Ground-space overlaps and the gap of a 4-state chain with a matrix-product ground state

On an infinite chain with the states |0⟩, |1⟩, |2⟩, |3⟩, Ω has amplitudes ⋯A(s₁)A(s₂)⋯, where
A(0) = [[1,−1], [−1,2]]
A(1) = [[0,1], [−2,−2]]
A(2) = [[1,1], [1,−1]]
A(3) = [[1,2], [0,1]]
In H = Σhᵢ, each h projects 2 adjacent sites on the kernel of their density matrix in Ω. Bound the bulk gap Δ.

All bounds are rounded outwards (lower ones down, upper ones up). Percentages come from the printed bounds.

The entries of A(s₁)A(s₂) give the 2-site states that occur in Ω:
(1,1): 2|00⟩ + 2|01⟩ + |03⟩ − |10⟩ − 2|11⟩ + |12⟩ − 2|21⟩ + 2|22⟩ + |23⟩ − |30⟩ − 4|31⟩ + 3|32⟩ + |33⟩
(1,2): −3|00⟩ + 3|01⟩ + 2|02⟩ + |03⟩ + 2|10⟩ − 2|11⟩ − |12⟩ + |13⟩ + |20⟩ − |21⟩ + 3|23⟩ + 3|30⟩ − 3|31⟩ − |32⟩ + 4|33⟩
(2,1): −3|00⟩ − 4|01⟩ + |02⟩ − |03⟩ + 4|11⟩ − 4|12⟩ − 2|13⟩ + 2|20⟩ + 2|21⟩ + |23⟩ − |30⟩ − 2|31⟩ + |32⟩
(2,2): 5|00⟩ − 5|01⟩ − 3|02⟩ − 2|10⟩ + 2|11⟩ − 6|13⟩ − 3|20⟩ + 3|21⟩ + 2|22⟩ + |23⟩ + 2|30⟩ − 2|31⟩ − |32⟩ + |33⟩
They span 4 of 16 dimensions. Products of length 1 span all 2×2 matrices and 2 sites have exactly 4 zero-energy states. So on any longer stretch those differ only by their end indices, and Ω is the infinite chain's only one.

Lower bounds. Let εₘ be the least nonzero level of m consecutive terms with open ends. Terms more than 1 apart commute, so their products are ≥ 0, and ‖h‖ ≤ 1. Squaring the block and adding its translates, as Knabe did, then gives Δ ≥ (mεₘ − 1)/(m − 1). Gosset and Mozgunov's weights j(m + 1 − j) on the terms give (25/21)(ε₄ − 1/5) at m = 4. A semidefinite program also finds a γ for which H² − γH splits into positive m-term pieces and positive distant products, so Δ ≥ γ.
m | largest matrix | εₘ ≥ | Knabe | Gosset–Mozgunov | unknowns in the program | γ | seconds
2 | 64 | 0.6939 | 0.3878 | 0.3878 | 78 | 0.431 | 0.05
3 | 256 | 0.5916 | 0.3874 | 0.405 | 1830 | 0.4623 | 4
4 | 1024 | 0.5445 | 0.392 | 0.410 | – | not run | 1

The transfer map E(X) = ΣA(s)XA(s)ᵀ is [[3,2,2,7], [0,2,0,−3], [0,0,2,−3], [6,1,1,10]] on X₁₁,X₁₂,X₂₁,X₂₂. From (x − 2)(x − 13)(x² − 2x − 6) = 0 its top eigenvalue is λ = 13, with left eigenvector L = [[3,1], [1,5]] and right R = [[13,−6], [−6,22]]. The next in modulus is 3.65, so the correlation length is 0.787.

Inner products of n-site ground states are entries of Eⁿ:
E²: [[51,17,17,79], [−18,1,−3,−36], [−18,−3,1,−36], [78,24,24,136]]
E³: [[627,215,215,1045], [−270,−70,−78,−480], [−270,−78,−70,−480], [1050,340,340,1762]]
E⁴: [[8151,2729,2729,13549], [−3690,−1160,−1176,−6246], [−3690,−1176,−1160,−6246], [13722,4542,4542,22930]]
They fix δ = ‖G_XY G_YZ − G_XYZ‖, where G projects on the zero-energy states of adjacent stretches X, Y, Z. Following Fannes, Nachtergaele and Werner, cover the chain by blocks XY of m terms, s = |X| = |Z| sites apart. Each is at least εₘ(1 − G), and those projectors add up to an operator with gap at least 1 − 2δ. Averaging over the s placements gives Δ ≥ (s/m)εₘ(1 − 2δ):
2+1+2 sites: δ ≤ 0.302, Δ ≥ (2/2)·0.6939·0.396 ≥ 0.274
2+2+2 sites: δ ≤ 0.0877, Δ ≥ (2/3)·0.5916·0.8246 ≥ 0.325
3+2+3 sites: δ ≤ 0.0848, Δ ≥ (3/4)·0.5445·0.8304 ≥ 0.339
Nachtergaele's martingale method instead sorts an excitation by the leftmost site Z at which it leaves the ground space. If YZ has n sites and m terms, X is infinite and δ√n < 1, then Δ ≥ εₘ(1 − δ√n)²/m:
∞+2+1 sites: δ ≤ 0.0859, δ√3 ≤ 0.149, Δ ≥ 0.6939·0.851²/2 ≥ 0.251
∞+3+1 sites: δ ≤ 0.0247, δ√4 ≤ 0.05, Δ ≥ 0.5916·0.95²/3 ≥ 0.177
∞+4+1 sites: δ ≤ 0.00702, δ√5 ≤ 0.016, Δ ≥ 0.5445·0.984²/4 ≥ 0.131

One site has density matrix [[616,−266,−330,186], [−266,462,64,−102], [−330,64,286,−44], [186,−102,−44,417]]/1781. A single mode Σₓe^(ikx)(Oₓ − ⟨O⟩)Ω is orthogonal to Ω, so Δ is at most its energy f/S, where f and S are the Fourier sums over all x of ⟨O₀†HOₓ⟩ and of the connected Cₓ = ⟨O₀†Oₓ⟩. Cₓ and S come from unrounded values. The 9 best distinct bounds from the |s⟩⟨t|, with k the best multiple of π/2 or π/3 for each O:
O | ⟨O⟩ | C₀, C₁, C₂ | f | k | S | Δ ≤
|0⟩⟨0| | 0.346 | 0.226, 0.0599, 0.0168 | 0.3020 + 0.05238 cos k | 0 | 0.3927 | 0.903
|0⟩⟨1| | −0.149 | 0.237, 0.0167, 0.00483 | 0.343 + 0.0133 cos k | 0 | 0.282 | 1.27
|0⟩⟨2| | −0.185 | 0.126, 0.0216, 0.00666 | 0.186 + 0.0178 cos k | 0 | 0.188 | 1.09
|1⟩⟨0| | −0.149 | 0.324, 0.0167, 0.00483 | 0.435 + 0.0132 cos k | 0 | 0.368 | 1.22
|1⟩⟨1| | 0.259 | 0.192, −0.0225, −0.00692 | 0.2700 − 0.09932 cos k | π/3 | 0.1805 | 1.23
|1⟩⟨2| | 64/1781 | 0.159, −0.00803, 0.00343 | 0.211 − 0.0246 cos k | 0 | 0.152 | 1.23
|1⟩⟨3| | −0.0573 | 0.231, 0.0512, 0.00489 | 0.331 + 0.0773 cos k | 0 | 0.347 | 1.18
|3⟩⟨1| | −0.0573 | 0.256, 0.0512, 0.00489 | 0.339 + 0.0752 cos k | 0 | 0.372 | 1.12
|3⟩⟨3| | 0.234 | 0.179, −0.00191, 0.00388 | 0.208 − 0.0554 cos k | 0 | 0.185 | 0.825
Optimizing a plane wave of one tensor that replaces the A's on 1, 2, 3, 4 sites (12, 48, 192, 768 parameters, 4 s) gives Δ ≤ 0.4667, 0.4649, 0.4649, 0.4649 at k = 0.

So 0.4623 ≤ Δ ≤ 0.4649, a width of 0.56% of the upper bound. Overlapping blocks reach 73% of the upper bound, and the martingale method 54%.